Five impenetrable particles of unequal masses

Point particles of masses 1, 6, 2, 3 and 3 keep that order in a hard box of length 1. H = −Σ(1/mᵢ)∂ᵢ², and ψ vanishes at every contact, so this is a billiard in a 5-simplex. Bound its ground energy E, in units of π².

Bounds are rounded outwards (lower ones down, upper ones up). Percentages come from the printed bounds.

Equal masses m are free fermions with E = 55/m, and adding mass lowers E, so 55/6 ≤ E ≤ 55.

Let s₀, …, s₅ be the gaps. Their product φ is positive, and its local energy Hφ/φ, whose minimum is a lower bound (Barta), is 2/(s₀s₁) + 1/(3s₁s₂) + 1/(s₂s₃) + 2/(3s₃s₄) + 2/(3s₄s₅). Apply AM–GM with the weights (8, 2, 5, 3, 5)/23. The resulting monomial is least at s = (8, 10, 7, 8, 8, 5)/46, so π²E ≥ 8×23³/(5⁵·7⁷·8³²·9³·10¹⁵·12²·15⁵)^(1/23), or E ≥ 15.92.

Dropping the kinetic energy of every (k + 1)-th particle turns it into a wall that may stand anywhere. A block between walls costs e/length², and by Hölder the blocks together cost at least (Σ∛e)³. Unequal blocks are triangles and tetrahedra, certified by finite elements. Their e and all cube roots are rounded down.

k | frozen particles | blocks' masses and e | cost
1 | 1, 3, 5 | (6) 1/6; (3) 1/3 | (0.550 + 0.693)³ ≥ 1.920
1 | 2, 4 | (1) 1; (2) 1/2; (3) 1/3 | (1 + 0.793 + 0.693)³ ≥ 15.36
2 | 1, 4 | (6, 2) 1.555; (3) 1/3 | (1.158 + 0.693)³ ≥ 6.341
2 | 2, 5 | (1) 1; (2, 3) 2.062 | (1 + 1.272)³ ≥ 11.72
2 | 3 | (1, 6) 2.475; (3, 3) 5/3 | (1.352 + 1.185)³ ≥ 16.32
3 | 1, 5 | (6, 2, 3) 4.358 | (1.633)³ ≥ 4.354
3 | 2 | (1) 1; (2, 3, 3) 5.427 | (1 + 1.757)³ ≥ 20.95
3 | 3 | (1, 6) 2.475; (3, 3) 5/3 | (1.352 + 1.185)³ ≥ 16.32
3 | 4 | (1, 6, 2) 7.398; (3) 1/3 | (1.948 + 0.693)³ ≥ 18.42

Each particle moves in k of its k + 1 rows, so E ≥ 1.920 + 15.36 ≥ 17.28, E ≥ (6.341 + 11.72 + 16.32)/2 ≥ 17.19 and E ≥ (4.354 + 20.95 + 16.32 + 18.42)/3 ≥ 20.01. From above, try Πsᵃ, with a power a for each gap.

gap | adjacent Σ1/m | a | Σ(1/m)/(2a − 1) | mean s
s₀ | 1 | 3/2 | 1/2 | 4/22 = 0.182
s₁ | 1 + 1/6 = 7/6 | 3/2 | 7/12 | 4/22 = 0.182
s₂ | 1/6 + 1/2 = 2/3 | 5/4 | 4/9 | 3.5/22 = 0.159
s₃ | 1/2 + 1/3 = 5/6 | 3/2 | 5/12 | 4/22 = 0.182
s₄ | 1/3 + 1/3 = 2/3 | 5/4 | 4/9 | 3.5/22 = 0.159
s₅ | 1/3 | 1 | 1/3 | 3/22 = 0.136

With Σ(2a + 1) = 22 and the fourth column's sum, Dirichlet's integral gives π²E ≤ 21×20×(49/18)/4. A polynomial factor improves on it:

degree | terms | E ≤ | excess over 20.95 | time
0 | 1 | 28.97 | 38% | 5 ms
1 | 6 | 28.80 | 37% | 5 ms
2 | 21 | 26.07 | 24% | 6 ms
3 | 56 | 25.66 | 22% | 9 ms

So 20.95 ≤ E ≤ 25.66, where the lower bound is the cost of freezing particle 2, since each row is a bound by itself. The last trial state has the mean gaps (0.182, 0.192, 0.162, 0.175, 0.160, 0.129).